The second P° level of three bosons on a centre of charge 12, from its neighbours in Z

Three identical spinless bosons of unit mass and charge −1 move around a fixed charge Z = 12. In the continuum and in atomic units, H = Σᵢ(pᵢ²/2 − 12/rᵢ) + Σᵢ<ⱼ 1/rᵢⱼ. The sector P° has L = 1 and odd parity, with multiplets at E₁ ≤ E₂ ≤ …. Separate calculations give lower bounds on Y = E₁ + E₂ for two other values of the attracting charge Z, and for each two orthonormal trial states whose sums have kinetic energy at most T, ⟨Σ1/rᵢ⟩ at least A and repulsion at most B:
Z | Y ≥ | T | A | B
10 | −199.23517 | 199.23417 | 41.61608 | 17.69254
18 | −671.71521 | 671.71295 | 76.50393 | 33.64484
For Z = 12 it's also known that −149.04468 ≤ E₁ ≤ −148.99357.
What do these prove about E₂ at Z = 12, with no new integrals?

Bounds are rounded outwards (lower ones down, upper ones up), with square roots rounded up and Y/Z² down. Gaps come from the printed bounds.

E₂ isn't a minimum over states, but by Ky Fan's principle Y is a minimum over orthonormal pairs (in one component of each multiplet), so each row gives an upper bound T − 12A + B. Shrinking all lengths by s makes that s²T − s(12A − B), whose least value is −(12A − B)²/(4T).
From Z = 10: 12A − B = 481.70042, so Y ≤ −282.46625 as it stands, and Y ≤ −291.15900 at s ≈ 1.2089.
From Z = 18: 12A − B = 884.40232, so Y ≤ −212.68937 as it stands, and Y ≤ −291.10926 at s ≈ 0.6583.

Without repulsion the sector begins with 1s²2p at −162; 1s²3p at −152, so Y ≥ −(157/72)Z² ≥ −314. Gaps below are measured from −291.15900, relative to the 22.84100 between these two.

1. In lengths 1/Z, H/Z² has a unit attracting charge and a positive repulsion of strength 1/Z. So Y/Z² can only rise as Z falls, and Y ≥ (2/3)² × (−671.71521) ≥ −298.54010, a gap of 32%.
2. A minimum of linear functions of Z is concave, and lies above its chords. As 12 = (3/4)·10 + (1/4)·18, Y ≥ (3/4)(−199.23517) + (1/4)(−671.71521) ≥ −317.35518, a gap of 115%. Even −(157/72)Z² alone would lose (157/72) × 2 × 6 = 26.2 to this chord, against the 26.2 lost here.
3. Likewise Y/Z² is concave in 1/Z. As 1/12 = (5/8)/10 + (3/8)/18, Y ≥ 144[(5/8)(−1.99235170) + (3/8)(−2.07319510)] ≥ −291.26419, a gap of 0.46%.
4. By the dilation above, √(−Y) is a maximum of the linear functions (ZA − B)/(2√T), so it's convex in Z. Then √(−Y) ≤ (3/4) × 14.1150689 + (1/4) × 25.9174693, and Y ≥ −291.23706, a gap of 0.34%.
5. Its slope never exceeds the limit √(157/72), so Z = 10 alone gives √(−Y) ≤ 14.1150689 + 2 × 1.4766705, and Y ≥ −291.33062, a gap of 0.75%.

Thus −291.23706 ≤ Y ≤ −291.15900, by step 4. Subtracting the opposite bounds on E₁ gives −142.24349 ≤ E₂ ≤ −142.11432, and E₂ − E₁ ≥ 6.75008. Uncertified, an interpolation of separate variational energies at Z = 4, 6, 10 and 18 gives Y ≈ −291.18808, and step 4 with those energies as inputs gives −291.23582. So of the gap of 0.07806, about 0.02908 is in the borrowed trial states, 0.04774 in the chord and 0.00124 in the given lower bounds.